The lowest ³P° level of charges −1, −1, +4/3 with masses 1, 1, ∞, by a spectral homotopy

Particles 1, 2 and 3 have charges −1, −1, +4/3 and masses 1, 1, ∞, and move in continuous space. The first two are identical, with spin ½. With ħ = 1,
H = p₁²/2 + p₂²/2 − 4/(3r₁) − 4/(3r₂) + 1/r₁₂,
where r₁ and r₂ are measured from particle 3.
The ³P° sector has L = 1, odd parity and antisymmetry in the positions of 1 and 2. Its continuum starts at E∞ = −8/9, the 1s energy of the pair (1, 3). Enclose its lowest level E₁, relative to the binding energy B₁ = E∞ − E₁, taking the bound on E₂ from a homotopy.

Bounds and the final ranges are rounded outwards (lower ends down, upper ends up), but Ritz values along the path to the nearest. Gaps, shortfalls and margins come from the printed numbers, unless stated otherwise.

The start. Dropping 1/r₁₂ leaves the hydrogenic H(0), whose lowest ³P° levels are at least −1.11112 (1s2p), −0.98766 (1s3p), −0.94445 (1s4p), −0.92445 (1s5p), −0.91359 (1s6p), −0.90703 (1s7p), −0.90278 (1s8p), −0.89987 (1s9p) and −0.89778 (1s10p).

The homotopy. H(t) = H(0) + t × 1/r₁₂ increases with t, so a lower bound on a level holds for all later t. Each step picks a t at which level j is still under the known bound ρ on level j + 1, and bounds level j by Temple's inequality, Eⱼ ≥ ⟨H⟩ − σ²/(ρ − ⟨H⟩), for a function of 161 terms with variance σ². It starts from H(0)'s level 9, and rounds each bound down:
t | known | ⟨H(t)⟩ | σ² | new
0.13 | E₉ ≥ −0.89778 | −0.897862 | 2.11e-9 | E₈ ≥ −0.89789
0.26 | E₈ ≥ −0.89789 | −0.897966 | 7.83e-9 | E₇ ≥ −0.89807
0.385 | E₇ ≥ −0.89807 | −0.898194 | 1.62e-8 | E₆ ≥ −0.89833
0.51 | E₆ ≥ −0.89833 | −0.898495 | 2.62e-8 | E₅ ≥ −0.89866
0.635 | E₅ ≥ −0.89866 | −0.898908 | 3.60e-8 | E₄ ≥ −0.89906
0.765 | E₄ ≥ −0.89906 | −0.899323 | 4.21e-8 | E₃ ≥ −0.89949
0.9 | E₃ ≥ −0.89949 | −0.899701 | 4.07e-8 | E₂ ≥ −0.8999
So the index falls from 9 to 2, and that level's Ritz value at t = 1 is −0.89523.

The lowest Ritz values along the path, in the homotopy's space of 161 terms:
t | E₁ | E₂ | E₃ | E₄ | E₅
0 | −1.11111 | −0.98765 | −0.94444 | −0.92444 | −0.91358
0.25 | −1.04065 | −0.95555 | −0.92617 | −0.91267 | −0.90537
0.5 | −0.98087 | −0.92902 | −0.91125 | −0.90311 | −0.89873
0.75 | −0.93411 | −0.90864 | −0.89988 | −0.89588 | −0.89372
1 | −0.90328 | −0.89523 | −0.89243 | −0.89114 | −0.89031

Temple and Lehmann. Take the bound on E₂ as ρ = −0.8999. No level lies between E₁ and ρ, so (H − E₁)(H + 0.8999) ≥ 0. Any ψ with ⟨H⟩ < −0.8999 and variance σ² then gives E₁ ≥ ⟨H⟩ − σ²/(−0.8999 − ⟨H⟩). Temple's bound uses the lowest Rayleigh–Ritz function, and Lehmann's the function that maximizes the right-hand side, among
ψ = [w₂P(Ω) + w₁P(Ω − 2)] exp(−1.33r₁ − 0.34r₂) + w₂P(Ω − 2) exp(−1.5r₁ − 1.5r₂) − (1 ↔ 2),
where wⱼ = xⱼ + iyⱼ, and each P(n) is any polynomial of degree n in r₁, r₂, r₁₂ (absent for n < 0). For φ = w₂ exp(−1.33r₁ − 0.34r₂), with θᵢ the angle at particle i,
Hφ/φ ≈ −0.94225 − 0.00333/r₁ − 0.653/r₂ + 1/r₁₂,
[H, r₁₂]φ/φ ≈ −3/r₁₂ + 1.33 cos θ₁ + 0.34 cos θ₂ + w₁/(w₂r₁₂),
so a factor 1 + 0.5r₁₂ cancels φ's pole at r₁₂ = 0. In ψ the exchange term adds a node there, which changes that factor to 1 + 0.25r₁₂. The table gives the Ritz upper bound, that function's variance, the two lower bounds, and the gap from Lehmann to Ritz.
Ω | terms | Ritz | σ² | Temple | Lehmann | gap/B₁ | seconds
0 | 1 | −0.891 | 0.00259 | – | – | – | 0.01
1 | 4 | −0.90029 | 4.54e-4 | −2.1 | −2.1 | 83 | 0.01
2 | 12 | −0.90271 | 1.29e-4 | −0.949 | −0.922 | 1.3 | 0.04
3 | 28 | −0.90315 | 4.45e-5 | −0.917 | −0.9063 | 0.22 | 0.08
4 | 55 | −0.90325 | 1.07e-5 | −0.9065 | −0.90364 | 0.027 | 0.2
5 | 96 | −0.903272 | 1.84e-6 | −0.90382 | −0.903313 | 0.0028 | 0.6
6 | 154 | −0.9032748 | 3.19e-7 | −0.903370 | −0.9032799 | 3.5e-4 | 1
Up to Ω = 0 the Ritz value exceeds −0.8999, so no lower bound is given. At Ω = 2, by the unrounded values, Lehmann gives up about 1.6e-4 in ⟨H⟩ to cut σ² from 1.29e-4 to 4.99e-5. Interval arithmetic certifies −0.9032799 ≤ E₁ ≤ −0.9032748, and the upper bound gives the scale B₁ ≈ 0.01439.

A certificate of 8 terms:
ψ = (1 + 0.14r₁₂ − 0.023r₁r₂ + 0.021r₁r₁₂ − 0.011r₁₂² + 0.0026r₂³ + 0.0003r₁₂³) w₂ exp(−1.33r₁ − 0.34r₂) + (0.32r₁₂) w₂ exp(−1.5r₁ − 1.5r₂) − (1 ↔ 2)
has ⟨H⟩ ≈ −0.90300 and σ² ≈ 3.03e-5. Subtracting 3.03e-5/0.0031 gives E₁ ≥ −0.9128, which is 0.66 B₁ short of the upper bound. Refitting without each term in turn, with unrounded coefficients, multiplies the shortfall by 9.0, 2.8, 2.1, 2.0, 1.7, ∞, 1.4, 1.3, where ∞ means no bound.

What mattered for E₁. With the space at Ω = 5 restricted in one way at a time, the unrounded bounds lie this far from the unrounded Ritz value at Ω = 6, in units of B₁:
restriction | terms | Ritz above | Lehmann below
full space | 96 | 1.7e-4 | 0.0026
without exp(−1.5r₁ − 1.5r₂) | 76 | 4.1e-4 | 0.033
no r₁₂ in P | 41 | 0.0083 | 1.8
even powers of r₁₂ in P | 60 | 6.5e-4 | 0.44
P linear in r₁₂ | 68 | 2.0e-4 | 0.034
P quadratic in r₁₂ | 84 | 1.7e-4 | 0.0034
only the factor w₂ | 76 | 1.7e-4 | 0.0053
exact cusps for each factor and exponential | 72 | 0.0020 | 0.035

What the starting level buys:
start at t = 0 | steps in t | E₂ ≥ | margin over E₁'s upper bound, in B₁
E₂ ≥ −0.98766 | none | −0.98766 | too low
E₃ ≥ −0.94445 | 0.345 | −0.94534 | too low
E₄ ≥ −0.92445 | 0.27, 0.54 | −0.92596 | too low
E₅ ≥ −0.91359 | 0.225, 0.445, 0.665 | −0.91531 | too low
E₆ ≥ −0.90703 | 0.19, 0.38, 0.565, 0.75 | −0.90902 | too low
E₇ ≥ −0.90278 | 0.165, 0.33, 0.49, 0.65, 0.815 | −0.90485 | too low
E₈ ≥ −0.89987 | 0.145, 0.29, 0.43, 0.57, 0.715, 0.86 | −0.90199 | 0.089
E₉ ≥ −0.89778 | 0.13, 0.26, 0.385, 0.51, 0.635, 0.765, 0.9 | −0.8999 | 0.23
For comparison, Bazley's method, which replaces 1/r₁₂ by the inverse of the matrix of r₁₂ on 8 hydrogenic states, gives E₂ ≥ −0.89778, a margin of 0.38 B₁.

What follows. Far out, the outer particle feels −1/(3r), so B = 1/(18ν²) defines an effective quantum number ν. The last 2 columns show how far each lower bound falls short of the best upper one, divided by that level's scale.
k | Bₖ | ν | H(0) | Lehmann
1 | 0.0143859 to 0.0143911 | 1.964 to 1.966 | 14 | 3.5e-4